Bottom of the lowest band, from local energies, in a body-centred cubic lattice with space group I23

A particle in the infinite continuum has H = −∇² + V, where

V = −2.5 C₁
C₁ = sin 3x sin y sin 2z + cyclic

Lengths are in units of a/2π and energies of (2πħ/a)²/2m, for a cube of side a. Reciprocal vectors G = (h, j, l) have integer entries with h + j + l even, and |G|² = h² + j² + l². Bound the least energy E₀, which is measured from V's mean. “+ cyclic” adds the two images, under x → y → z → x, of all the terms before it in its sum.

Bounds are rounded outwards (lower ones down, upper ones up). Percentages come from the printed numbers.

Term by term V ≥ −(2.5×3) = −7.5, and subdividing the cell proves V ≥ v = −4.24. To improve on E₀ ≥ −4.24, write H = (∇ + ∇S)†·(∇ + ∇S) + ε, with S real and periodic. Here ε = V + ∇²S − |∇S|² is the local energy of exp(−S). The first term is nonnegative and annihilates exp(−S), so min ε ≤ E₀ ≤ max ε (Barta).

Build S from C₁. Each symmetrized wave C below has −∇²C = tC, so its coefficient in ∇Cᵢ·∇Cⱼ is that in CᵢCⱼ times (tᵢ + tⱼ − t)/2.

wave | t | size at most
C₁ | 14 | 3
C₂ = cos 2x + cos 2y + cos 2z | 4 | 3
C₃ = cos 2x cos y cos z + cyclic | 6 | 3
C₄ = cos 3x cos y cos 2z + cyclic | 14 | 3
C₅ = cos 4x + cos 4y + cos 4z | 16 | 3
C₆ = cos 4x cos y cos z + cyclic | 18 | 3
C₇ = cos(4x + 2z) + cos(4x − 2z) + cyclic | 20 | 6
C₈ = cos 4x cos 3y cos z + cyclic | 26 | 3
C₉ = cos 5x cos 2y cos z + cyclic | 30 | 3
C₁₀ = cos 6x + cos 6y + cos 6z | 36 | 3
C₁₁ = cos 5x cos 2y cos 3z + cyclic | 38 | 3
C₁₂ = cos(6x + 2y) + cos(6x − 2y) + cyclic | 40 | 6
C₁₃ = cos 5x cos 4y cos z + cyclic | 42 | 3
C₁₄ = cos 5x cos 4y cos 3z + cyclic | 50 | 3
C₁₅ = cos(6x + 4z) + cos(6x − 4z) + cyclic | 52 | 6
C₁₆ = cos 6x cos 2y cos 4z + cyclic | 56 | 3

C₁² = 3/8 − (1/8) C₂ + (1/4) C₃ − (1/4) C₄ − (1/8) C₅ − (1/4) C₆ + (1/16) C₇ + (1/4) C₈ − (1/4) C₉ − (1/8) C₁₀ + (1/4) C₁₁ + (1/16) C₁₂ + (1/4) C₁₃ − (1/4) C₁₄ + (1/16) C₁₅ − (1/8) C₁₆, so |∇C₁|² = 21/4 − (3/2) C₂ + (11/4) C₃ − (7/4) C₄ − (3/4) C₅ − (5/4) C₆ + (1/4) C₇ + (1/4) C₈ + (1/4) C₉ + (1/2) C₁₀ − (5/4) C₁₁ − (3/8) C₁₂ − (7/4) C₁₃ + (11/4) C₁₄ − (3/4) C₁₅ + (7/4) C₁₆

For S = s₁C₁, ε has mean −5.25 s₁², and its terms include C₁ times −2.5 − 14 s₁.

The coefficient −5/28 would make ∇²S cancel V. Tuned for a term-by-term estimate, S = −0.18 C₁ gives
ε = −0.1701 + 0.02 C₁ + 0.0486 C₂ − 0.0891 C₃ + 0.0567 C₄ + 0.0243 C₅ + 0.0405 C₆ − 0.0081 C₇ − 0.0081 C₈ − 0.0081 C₉ − 0.0162 C₁₀ + 0.0405 C₁₁ + 0.01215 C₁₂ + 0.0567 C₁₃ − 0.0891 C₁₄ + 0.0243 C₁₅ − 0.0567 C₁₆.
The waves add up to at most 1.9311 in size, so E₀ ≥ −2.102.

Tuned for the true minimum, S = −0.17 C₁ gives
ε = −0.151725 − 0.12 C₁ + 0.04335 C₂ − 0.079475 C₃ + 0.050575 C₄ + 0.021675 C₅ + 0.036125 C₆ − 0.007225 C₇ − 0.007225 C₈ − 0.007225 C₉ − 0.01445 C₁₀ + 0.036125 C₁₁ + 0.0108375 C₁₂ + 0.050575 C₁₃ − 0.079475 C₁₄ + 0.021675 C₁₅ − 0.050575 C₁₆.
Subdivision proves −0.608 ≤ ε ≤ 0.21 everywhere.

Since min ε is concave in S, it can be maximized numerically, and then proved by subdivision. The listed waves join S in order of their terms' sizes in the last ε above. The shortfall is measured from the upper end of −0.16922 ≤ E₀ ≤ −0.16921, which Ritz's method and a Schur complement give in 444 fully symmetric functions (the ground state is positive, so it has that symmetry).

waves in S | rounded coefficient of C₁ | E₀ ≥ | relative shortfall | time
C₁ | −0.17 | −0.604 | 257% | 0.7 s
+ C₃, C₁₄ | −0.17 | −0.504 | 198% | 1.0 s
+ C₄, C₁₃, C₁₆ | −0.18 | −0.408 | 141% | 0.8 s
+ C₂, C₅, C₆, C₁₁, C₁₅ | −0.18 | −0.250 | 48% | 0.9 s
+ C₇, C₈, C₉, C₁₀, C₁₂ | −0.18 | −0.211 | 25% | 1.0 s

Second-order perturbation theory gives −2.5²×(3/8)/14 ≈ −0.1674, which is provably too high, by about 1.1% of |E₀|.

Scale V by λ, and compare the first row's bound and relative shortfall with those of the Schur complement on the 14 functions of least t, which lowers λV among the rest to a floor proved afresh for each λ. Barta's bounds use the unrounded coefficients.

λ | E₀ at most | floor of λV | rounded coefficient in S | Barta | Schur
0.25 | −0.01047043 | −1.06 | −0.044 | −0.0405 (287%) | −0.01047072 (0.0028%)
1 | −0.16921 | −4.24 | −0.17 | −0.604 (257%) | −0.16956 (0.21%)
4 | −2.95 | −17 | −0.48 | −6.36 (116%) | −4.03 (37%)
16 | −34.2 | −67.8 | −1.1 | −42.2 (23%) | −60.6 (77%)

Barta's bound is the higher only at λ = 16.